Dicke model of 20 + 50 + 50 qubits with a diamagnetic term and a direct dipole coupling

Qubits with Pauli matrices X, Y, Z form groups of N = 20, 50 and 50, and Σₛ sums over group s. They couple to an untruncated mode through q = a + a† and yₛ = ΣₛXᵢ/√Nₛ. In units of a's quantum,
H = a†a + 0.125Σ₁Zᵢ + 0.75Σ₂Zᵢ + Σ₃Zᵢ + 0.1q² + 0.25qy₁ + 0.25qy₂ + 0.25qy₃ − 0.25y₁y₂.
Enclose the ground energy E over all spin sectors, and ⟨q²⟩.

Bounds are rounded outwards (lower ones down, upper ones up), and product states' energies are rounded up. Gaps come from the printed numbers.

With |A|² = A†A, a†a = |a − a†|²/4 + q²/4 − 1/2, so the commuting coordinates x = (q, y₁, y₂, y₃) have the potential xᵀKx/4, with K = [1.4, 0.5, 0.5, 0.5; 0.5, 0, −0.5, 0; 0.5, −0.5, 0, 0; 0.5, 0, 0, 0]. The qubits' splittings are Δ = 0.25, 1.5, 2. If each group were an oscillator (Holstein–Primakoff), the squared frequencies would be the eigenvalues of diag(1, 0.25, 1.5, 2)(K + diag(0, 0.25, 1.5, 2)), so z⁴ − 7.7125z³ + 17.196875z² − 10.0390625z − 0.7921875 = 0 and z ≈ −0.0702, 1.07, 2.52, 4.19. A negative root means that ⟨X⟩ = 0 is unstable at large N, so there is no estimate. A product state with ⟨X⟩ = 0.891, 0.286, 0.083, and each mode in its best Gaussian state, gives E ≤ −90.7601. Ritz's method on 4459 permutation-symmetric states about it gives E ≤ −90.8164, a gain of C ≈ 0.0563.

From below, subtract |A|²/4 for one operator A on each mode and each qubit, as if the ground state were a Gaussian in x.
For a: A = (a − a†) + 1.134q + 0.544y₁ + 0.2y₂ + 0.162y₃. Its commutator leaves (1.134 − 1)/2 = 0.067.
For a qubit of group 1: A = −icY + 0.743(X − y₁/√20) + (0.095q + 0.106y₁ − 0.074y₂ − 0.008y₃)/√20. Its own X has the weight 0.743 + (0.106 − 0.743)/20 = 0.71115, so c = 0.25/0.71115 ≈ 0.35154 makes the commutator supply 0.125Z. In the sum over the group, Σ(X − y/√N)² = N − y² and its cross terms cancel, so the group costs 20(c² + 0.743²)/4 ≤ 3.3782.
For a qubit of group 2: A = −icY + 1.252(X − y₂/√50) + (0.23q − 0.488y₁ + 1.232y₂ − 0.011y₃)/√50. Its own X has the weight 1.252 + (1.232 − 1.252)/50 = 1.2516, so c = 1.5/1.2516 ≈ 1.198466, and the cost is 50(c² + 1.252²)/4 ≤ 37.5479.
For a qubit of group 3: A = −icY + 1.417(X − y₃/√50) + (0.227q − 0.066y₁ − 0.014y₂ + 1.407y₃)/√50. Its own X has the weight 1.417 + (1.407 − 1.417)/50 = 1.4168, so c = 2/1.4168 ≈ 1.411632, and the cost is 50(c² + 1.417²)/4 ≤ 50.0075.
Let W's rows be the linear forms in x that end each A. What is left of K is
K + diag(0, 0.743², 1.252², 1.417²) − WᵀW = [0.00059, 0.000256, 0.000048, 0.000193; 0.000256, 0.002377, −0.000664, 0.000214; 0.000048, −0.000664, 0.004008, 0.000258; 0.000193, 0.000214, 0.000258, 0.001811].
That is positive semidefinite, with the nonzero pivots 5.9e-4, 0.0023, 0.0038, 0.0017, so E ≥ 0.067 − 3.3782 − 37.5479 − 50.0075 = −90.8666.

With more digits, and with parts of W left out:
restriction | lower bound | gap/C | time
no x in the mode's A (adiabatic) | −91.361 | 9.7 | 20 ms
W diagonal | −92.514 | 30 | 20 ms
no q in the qubits' A | −90.909 | 1.6 | 20 ms
no y in the mode's A | −91.317 | 8.9 | 20 ms
no restriction | −90.8543 | 0.67 | 20 ms

Re-optimized squares give H + 0.05q² ≥ −90.5874 and H − 0.05q² ≥ −91.2433. Subtracting E ≤ −90.8164 and dividing shows 4.58 ≤ ⟨q²⟩ ≤ 8.538 in the ground state, where a's vacuum has 1.

With one thing changed, and C taken afresh in each row:
change | product state's ⟨X⟩ | its energy | oscillator estimate | E | gap/C
mode–qubit couplings × 0.25 | 0, 0, 0 | −89.90839 | −89.96532 | [−89.96337, −89.96297] | 0.0073
× 0.5 | 0.055, 0.013, 0.001 | −89.9083 | unstable | [−90.0023, −89.9993] | 0.033
× 0.75 | 0.726, 0.195, 0.035 | −90.092 | unstable | [−90.196, −90.155] | 0.65
× 1.5 | 0.981, 0.501, 0.269 | −94.599 | unstable | [−94.709, −94.677] | 0.41
× 2 | 0.996, 0.752, 0.572 | −105.872 | unstable | [−106.004, −105.946] | 0.78
each N × 4 | 0.891, 0.286, 0.083 | −363.315 | unstable | [−363.408, −363.370] | 0.69
each N × 20 | 0.891, 0.286, 0.083 | −1816.942 | unstable | [−1817.035, −1816.997] | 0.69